Rydberg blockade on a king's graph with vacancies (21 atoms), at detuning Δ = 6

21 atoms sit on a square grid of spacing 1 (dots are empty):
  1  .  2  .  3  .
  4  .  5  6  7  8
  9 10  .  . 11  .
 12 13 14 15 16  .
 17 18 19  . 20 21
A radius of 1.6 blockades 41 pairs. No such pair may be doubly excited. In units of half the Rabi frequency, H = −Σ σˣᵢ − Δk on the allowed configurations, where k counts excited atoms and Δ = 6. Bound the lowest energy E₀.

Bounds, including those on Hψ/ψ, ⟨k⟩ and the cliques' levels, are rounded outwards (lower ones down, upper ones up). Widths come from the printed bounds.

Keeping the blockade only inside the cliques {1}, {2,5,6}, {3,7,8}, {4,9,10}, {11}, {12,13,17,18}, {14,15,19}, {16,20,21} enlarges the space, which can only lower the energy. Each clique is then a superatom whose drive grows as √size, with lowest level −(6 + √(36 + 4×4))/2 > −6.606, −(6 + √(36 + 4×3))/2 > −6.465 and −(6 + √(36 + 4×1))/2 > −6.163, so E₀ ≥ −6.606 − 5×6.465 − 2×6.163 = −51.257.

Off-diagonal elements are ≤ 0, so E₀ ≥ min Hψ/ψ for any ψ > 0 (Barta). The N(k) configurations with k excitations leave at most F(k) atoms free to be excited. Take ψ = 2.3ᵏ. Then Hψ/ψ (last column) is lowest for an excited set that leaves the most free:
k | N | such a set | its free atoms | F | −k/2.3 − 6k − 2.3F ≥
0 | 1 | {} | {1…21} | 21 | −48.3
1 | 21 | {1} | {2,3,5…21} | 19 | −50.14
2 | 169 | {1,2} | {3,7…21} | 16 | −49.67
3 | 668 | {1,2,3} | {9…21} | 13 | −49.21
4 | 1389 | {1,2,3,11} | {9,10,12,13,14,17…21} | 10 | −48.74
5 | 1505 | {1,2,3,11,20} | {9,10,12,13,14,17,18,19} | 8 | −50.58
6 | 782 | {1,2,3,9,11,17} | {14,19,20,21} | 4 | −47.81
7 | 161 | {1,2,3,9,11,14,17} | {20,21} | 2 | −49.65
8 | 10 | {1,2,3,9,11,14,17,20} | {} | 0 | −51.48
So this ψ gives E₀ ≥ −51.48. From above, ψ = 11.5ᵏ weights the rows by N×132.25ᵏ, mostly k = 7 (10.8%) and k = 8 (88.8%). The unrounded weights give ⟨k⟩ ≥ 7.8837, so E₀ ≤ −(6 + 2/11.5)⟨k⟩ ≤ −48.67.

Now let ψ be any function of k. Barta gives E₀ ≥ −50.57 if every ratio r(k) = ψ(k+1)/ψ(k) has F(k)r(k) ≤ 50.57 − 6k − k/r(k−1). Rounding each down:
  r(0) = 50.57/21 → 2.408
  r(1) = (50.57 − 6 − 1/2.408)/19 → 2.323
  r(2) = (50.57 − 12 − 2/2.323)/16 → 2.356
  r(3) = (50.57 − 18 − 3/2.356)/13 → 2.407
  r(4) = (50.57 − 24 − 4/2.407)/10 → 2.49
  r(5) = (50.57 − 30 − 5/2.49)/8 → 2.32
  r(6) = (50.57 − 36 − 6/2.32)/4 → 2.995
  r(7) = (50.57 − 42 − 7/2.995)/2 → 3.116
and finally 50.57 − 48 − 8/3.116 ≈ 0.0026 ≥ 0. This is a tridiagonal eigenproblem with squared off-diagonals (k+1)F(k) = 21, 38, 48, 52, 50, 48, 28, 16. Rayleigh's upper bound replaces F(k) by its mean (k+1)N(k+1)/N(k), giving 21, 2²×169/21 ≈ 32.2, 3²×668/169 ≈ 35.6, 4²×1389/668 ≈ 33.3, 5²×1505/1389 ≈ 27.1, 6²×782/1505 ≈ 18.7, 7²×161/782 ≈ 10.1, 8²×10/161 ≈ 3.98.

Barta's and Rayleigh's bounds, each optimized separately, with parameters counted after symmetry and widths relative to the 1.7847 that driving provably gains below −48:
  ψ(k), from the two tridiagonal eigenvalues (8 parameters): [−50.5679, −48.6835], 106%
  a factor per excited atom (21 parameters, 0.3 s): [−50.0255, −49.7736], 14%
  × a function of k (28 parameters, 0.5 s): [−49.9398, −49.7736], 9.3%
  × a factor per free atom (44 parameters, 3 s): [−49.8067, −49.7838], 1.3%
  × pair factors at distance 2 in the blockade graph (83 parameters, 32 s): [−49.8010, −49.7842], 0.94%
  eigenvector (all 4706 configurations): [−49.7848, −49.7847]

Eigenvectors also give E₀ ≥ −47.8565 at Δ = 5.75 and −51.7183 at 6.25. By concavity in Δ, the ground state's ⟨k⟩ lies between 4(49.7847 − 47.8565) = 7.7128 and 4(51.7183 − 49.7847) = 7.7344. So a measurement finds one of the 10 maximum independent sets with probability ≥ ⟨k⟩ − 7 ≥ 0.7128 (numerically 0.75).